Exact dimer ground states of a spin-½ chain with one dimer and a lone spin per cell

Each cell n ∈ ℤ has spins aₙ, bₙ and cₙ of length ½ (ħ = 1), in that order. With Tₙ = aₙ + bₙ,

H = D + λV, D = Σₙ 0.5 Tₙ², V = Σₙ [cₙ·Tₙ₊₁ − cₙ·Tₙ + 2 aₙ₊₁·Tₙ].

Singlets on these dimers have energy 0. Bracket the range −λ₋ ≤ λ ≤ λ₊ in which no state is lower.

Bounds are rounded outwards (lower ones down, upper ones up), but values after ≈ are rounded to the nearest. Percentages come from the printed bounds.

If C is a spin, or a sum of spins, outside a dimer of total spin T, and has length at most ℓ, then −r T²/2 ≤ C·T ≤ ℓ T²/2, with r = 1 for ℓ = ½ and ℓ + 1 otherwise, the triplet being the worst case. H ≥ 0 as long as each dimer's term in D pays for its terms in λV.

For λ > 0, the terms of V, grouped by dimer, obey (cₙ₋₁ + aₙ₊₁)·Tₙ + aₙ₊₁·Tₙ − cₙ·Tₙ ≥ −(2 + 1 + 1/2) Tₙ²/2, so λ₊ ≥ 2/7. H is also the sum of the translates of

0.2 T₁² + 0.3 T₂² + λ[c₁·T₂ − 0.72 c₁·T₁ − 0.28 c₂·T₂ + 1.22 a₂·T₁ + 0.78 a₃·T₂],

which on a₁…a₃ first turns negative at |λ| = 0.3283 for total spin ½, 0.3438 for 3/2 and 0.4439 for 5/2 (and no sooner for any other), so λ₊ ≥ 0.328.

Any state with ⟨λV⟩ < 0 wins once |λ| > ⟨D⟩/|⟨V⟩|. Trial states that gained little or nothing are left out. As a product state that repeats every two cells, couple c₁ + a₃ (spin 1) with b₂ to total spin ½, pointing up, so that, for example, ⟨c₁·b₂⟩ = −1/2, ⟨cᶻ₁⟩ = 1/3 and ⟨bᶻ₂⟩ = −1/6; likewise c₂ + a₄ with b₃, pointing down. Per cell this has ⟨D⟩ = 29/36 and ⟨V⟩ = −2, so λ₊ ≤ 29/72 ≈ 0.4028. The best state of a finite run, with singlets and unpolarized lone spins elsewhere, gives λ₊ ≤ 0.3851 on c₁…b₄ (total spin ½), 0.3818 on c₁…c₄ (1) and 0.3720 on c₁…b₅ (1). Matrix-product states of bond dimension χ give λ₊ ≤ 0.9236/2.5466 ≤ 0.3627 (χ = 4), 0.8231/2.3535 ≤ 0.3498 (χ = 8) and 0.7890/2.2701 ≤ 0.3476 (χ = 16). Sharing each term among its copies in a cluster, equally or optimally, gives these lower bounds on λ₊:

best cluster tried of each length | equal shares | optimized | short of 0.3476 by | time
c₁…a₃ | 0.309 | 0.309 | 11% | 0.02 s
b₁…a₃ | 0.309 | 0.309 | 11% | 0.02 s
a₁…a₃ | 0.238 | 0.328 | 5.6% | 0.03 s
a₁…b₃ | 0.301 | 0.331 | 4.8% | 0.05 s
a₁…c₃ | 0.296 | 0.332 | 4.5% | 0.07 s
a₁…a₄ | 0.269 | 0.337 | 3.0% | 0.2 s
a₁…b₄ | 0.288 | 0.3380 | 2.8% | 0.7 s
a₁…c₄ | 0.297 | 0.3381 | 2.7% | 4 s

So 0.3381 ≤ λ₊ ≤ 0.3476. The lower bound comes from the row a₁…c₄, and the upper from the state with χ = 16, by separate certificates that are not printed.

For λ < 0, the terms of −V, grouped by dimer, obey cₙ·Tₙ − (cₙ₋₁ + aₙ₊₁)·Tₙ − aₙ₊₁·Tₙ ≥ −(1 + 1 + 1/2) Tₙ²/2, so λ₋ ≥ 2/5. H is also the sum of the translates of

0.175 T₁² + 0.325 T₂² + λ[c₁·T₂ − 0.2 c₁·T₁ − 0.8 c₂·T₂ + 1.6 a₂·T₁ + 0.4 a₃·T₂],

which on a₁…a₃ first turns negative at |λ| = 0.4636 for total spin ½, 0.4672 for 3/2, 0.4784 for 5/2 and 1.0000 for 7/2, so λ₋ ≥ 0.463.

As a product state that repeats every cell, couple b₁ with c₁ to a singlet, so that ⟨b₁·c₁⟩ = −3/4; point a₁ up. Per cell this has ⟨D⟩ = 3/4 and ⟨V⟩ = 5/4, so λ₋ ≤ 3/5. Finite runs give λ₋ ≤ 0.5255 on c₁…b₃ (total spin 1), 0.5057 on c₁…c₃ (½), 0.4914 on c₁…b₄ (½), 0.4902 on c₁…c₄ (1) and 0.4885 on c₁…b₅ (1). The shares printed above for a₁…a₃ are rounded, so its optimized bound below is higher. Clusters give these lower bounds on λ₋:

best cluster tried of each length | equal shares | optimized | short of 0.4885 by | time
a₁…b₂ | 0.324 | 0.449 | 8.1% | 0.02 s
a₁…c₂ | 0.421 | 0.461 | 5.6% | 0.03 s
a₁…a₃ | 0.355 | 0.465 | 4.8% | 0.03 s
c₁…a₄ | 0.429 | 0.467 | 4.4% | 0.04 s
a₁…c₃ | 0.396 | 0.473 | 3.2% | 0.08 s
c₁…c₄ | 0.410 | 0.475 | 2.8% | 0.2 s
c₁…a₅ | 0.429 | 0.476 | 2.6% | 0.6 s
a₁…c₄ | 0.411 | 0.4791 | 1.9% | 4 s

So 0.4791 ≤ λ₋ ≤ 0.4885. The lower bound comes from the row a₁…c₄, and the upper from the finite run c₁…b₅, by separate certificates that are not printed.